Bounds from closed walks for the attractive Hubbard model on the fluorite net at n = 1

Spin-½ electrons move on an infinite three-dimensional lattice with sites A, B and C in each cell. Each cell's bonds, with the far end's cell offset in brackets, are A–B, A–C, A–C(1,0,0), B–A(1,0,0), A–C(0,1,0), B–A(0,1,0), A–C(0,0,1), B–A(0,0,1). Coordination numbers are 8 for A, and 4 for B and C.

  H = −Σ_bonds t T_ij + Σ_sites U d_i,

with T_ij = Σ_σ (c†_iσ c_jσ + h.c.), n_i = n_i↑ + n_i↓ and d_i = n_i↑ n_i↓. Here t = 1 and U = −4. There is n = 1 electron per site, and e is the ground-state energy per site. What do closed walks prove about e and ⟨d⟩?

Bounds are rounded outwards (lower ones down, upper ones up). Gaps come from the printed bounds, as does the percentage after “at least”, which is rounded down.

The Langer–Mattis bound. The lattice is bipartite, with A on one side and B and C on the other, so averaging over particle–hole conjugation makes every ⟨n_iσ⟩ = ½. Then b_iσ = (2n_i,−σ − 1)c_iσ has {b, b†} = 1 and ⟨{c, b†}⟩ = 0, so c and b obey Pauli's principle as two orbitals would. Since d = (c†b + b†c)/4 + n_σ/2, H is quadratic in them apart from U/4 per site, and a level ε of the hopping matrix gives the block [[ε, −0.5], [−0.5, 0]] for each spin. Filling the negative levels gives
  e ≥ −1 − avg √(ε² + 1),
where avg is the mean over that matrix's spectrum. The Fermi sea in a staggered potential ±Δ, averaged over its sign, has ⟨d_i⟩ = ¼ + m_i², m_i being its staggered shift of ⟨n_i↑⟩. With |U|m² ≥ 2Δm − Δ²/|U|,
  e ≤ −1 + Δ²/4 − avg √(ε² + Δ²).

At wave vector k the levels solve ε³ − (8 + 4 cos k₁ + 4 cos k₂ + 4 cos k₃ + 4 cos(k₁ − k₃) + 4 cos(k₁ − k₂) + 4 cos(k₂ − k₃))ε = 0. Let w count the walks of j steps to each site. Then Σw², averaged over the start, is M_2j = avg ε^2j.
  From A, by j:
    1: 1 on B(−1,0,0), B(0,−1,0), B(0,0,−1), B, C, C(0,0,1), C(0,1,0), C(1,0,0). Σw² = 8.
    2: 8 on A; 2 on A(−1,0,0), A(−1,0,1), A(−1,1,0), A(0,−1,0), A(0,−1,1), A(0,0,−1), A(0,0,1), A(0,1,−1), A(0,1,0), A(1,−1,0), A(1,0,−1), A(1,0,0). Σw² = 112.
    3: 14 on 8 sites; 4 on 24 sites; 2 on 24 sites. Σw² = 2048.
    4: 112 on A; 48 on 12 sites; 16 on 6 sites; 8 on 24 sites; 4 on 12 sites. Σw² = 43456.
    5: 256 on 8 sites; 120 on 24 sites; 68 on 24 sites; 24 on 32 sites; 12 on 48 sites; 8 on 24 sites; 4 on 24 sites. Σw² = 1008128.
    6: 2048 on A; 1128 on 12 sites; 576 on 6 sites; 336 on 24 sites; 192 on 12 sites; 72 on 24 sites; 48 on 8 sites; 24 on 48 sites; 8 on 12 sites. Σw² = 24776704.
  From B (and likewise C), by j:
    1: 1 on A, A(0,0,1), A(0,1,0), A(1,0,0). Σw² = 4.
    2: 4 on B; 2 on 6 sites; 1 on 16 sites. Σw² = 56.
    3: 14 on 4 sites; 4 on 12 sites; 2 on 12 sites. Σw² = 1024.
    4: 56 on B; 36 on 6 sites; 24 on 12 sites; 20 on 4 sites; 12 on 4 sites; 8 on 6 sites; 6 on 24 sites; 4 on 24 sites; 2 on 24 sites. Σw² = 21728.
    5: 256 on 4 sites; 120 on 12 sites; 68 on 12 sites; 24 on 16 sites; 12 on 24 sites; 8 on 12 sites; 4 on 12 sites. Σw² = 504064.
    6: 1024 on B; 752 on 6 sites; 564 on 12 sites; 460 on 4 sites; 384 on 4 sites; 288 on 6 sites; 224 on 24 sites; 168 on 24 sites; 96 on 12 sites; 88 on 12 sites; 48 on 18 sites; 36 on 24 sites; 32 on 12 sites; 24 on 20 sites; 16 on 24 sites; 12 on 48 sites; 8 on 12 sites; 4 on 24 sites. Σw² = 12388352.
So M_2 = (8 + 2 × 4)/3 = 16/3, M_4 = (112 + 2 × 56)/3 = 224/3, M_6 = (2048 + 2 × 1024)/3 = 4096/3, M_8 = (43456 + 2 × 21728)/3 = 86912/3, M_10 = 2016256/3 and M_12 ≈ 16518000. Numbers marked ≈ are rounded from exact fractions, which the later steps use.

In x = ε², the square root has negative even derivatives and positive odd ones. So Gauss's quadrature overestimates its mean, and Radau's, with an extra node at x = 0, underestimates it.
  One Gauss node, at M_2: e ≥ −1 − √(16/3 + 1) ≥ −3.5167.
  One Radau node, at M_4/M_2 = 14 with weight M_2²/M_4 = 8/21, and Δ = 1.5: −1 + 0.5625 − (13/21) × 1.5 − (8/21)√(14 + 2.25) gives e ≤ −2.9017.
More nodes are zeros of the orthogonal polynomials P_(j+1) = εP_j − a_j P_(j−1), with a_j = 16/3, 26/3, 90/13, 642/65, 9646/1605, ≈10.214. Each sum is of weight × square root, and its bound is certified from unrounded values.
  Gauss, to M_6: 13x² − 272x + 480 = 0 at 1.94563 and 18.97745; 0.80110 × 1.71628 + 0.19890 × 4.46961 ≈ 2.26392, so e ≥ −3.2640.
  Radau, to M_8, Δ = 1.41: 5x² − 154x + 876 = 0 at 7.52853 and 23.27147; 0.48858 × 1.41000 + 0.41721 × 3.08490 + 0.09421 × 5.02589 ≈ 2.44944, so e ≤ −2.9524.
  Gauss, to M_10: 321x³ − 11816x² + 96604x − 71232 = 0 at 0.81724, 10.76195 and 25.23078; 0.63528 × 1.34805 + 0.30327 × 3.42957 + 0.06145 × 5.12160 ≈ 2.21120, so e ≥ −3.2112.
  Radau, to M_12, Δ = 1.38: 371x³ − 17446x² + 228368x − 746248 = 0 at 4.929552, 15.135335 and 26.959372; 0.434683 × 1.380000 + 0.359527 × 2.614183 + 0.168043 × 4.127921 + 0.037747 × 5.372501 ≈ 2.436196, so e ≤ −2.9600.
Walks of 16 steps give −3.1966 ≤ e ≤ −2.9617, and of 24 steps give −3.1909 ≤ e ≤ −2.9623, and of 32 steps give −3.1903 ≤ e ≤ −2.9623, in 0.1 s. By Radau's rule the lower formula is at most −3.1900.

Anderson's bound instead spreads one cell of H − μN over equivalent terms of an operator h on the sites A000 B000 A001 C001 A010 A100, numbered from 1, and takes its lowest level over all particle numbers. Sites are named by position, so B100 is site B of cell (1,0,0). The best weights, at μ = −2, round to
  h = −4.01(T_12 + T_23)/2 − 1.72(T_14 + T_34)/2 − 2.27(T_25 + T_26)/2 − 3.51(d_1 + d_3)/2 − 0.49(d_5 + d_6)/2 − 6.79 d_2 − 1.21 d_4 + 1.75(n_1 + n_3)/2 + 0.25(n_5 + n_6)/2 + 3.4 n_2 + 0.6 n_4.
With 0, 1, 2, … electrons the lowest levels are about 0.00, −1.81, −4.84, −5.07, −5.620, −5.55, −5.621, −5.55, −5.619, −5.07, −4.84, −1.81, 0.00. The proved minimum gives e ≥ [−5.6207 − 2 × 3]/3 ≥ −3.8736. A separate certificate, not shown, has less rounded coefficients, and its own minimum over all particle numbers gives −3.8732.
Below, U varies, and the best bounds' gap is relative to U/2 minus the upper bound.
U | Langer–Mattis | cluster | upper bound | gap
−1 | −2.0514 | −2.9451 | −1.9784 | 4.9%
−2 | −2.4101 | −3.2389 | −2.2825 | 9.9%
−4 | −3.1903 | −3.8732 | −2.9623 | 24%
−8 | −4.8894 | −5.3209 | −4.5960 | 49%
−16 | −8.5687 | −8.7303 | −8.3228 | 76%
The cluster is better in no row. At large |U| the two formulas tend to U/2 − (32/3)/|U| and U/2 − (16/3)/|U|.

At U = −4, a BCS state (on-site pair amplitudes up to 0.37) improves the upper bound to −2.9739, so at least 5% of the gap between the two 32-step bounds lies on the upper side. Thus −3.1903 ≤ e ≤ −2.9739. The lower bound comes from walks of 32 steps, by a separate certificate that is not shown. Since e is concave in U with slope ⟨d⟩, the chord to U = −1 gives ⟨d⟩ ≥ (−2.0514 + 2.9739)/3 ≥ 0.307, and that to U = −16 gives ⟨d⟩ ≤ (−2.9739 + 8.5687)/12 ≤ 0.467. Uncertified, the lower formula's slope is 0.405, and the best trial state has 0.363.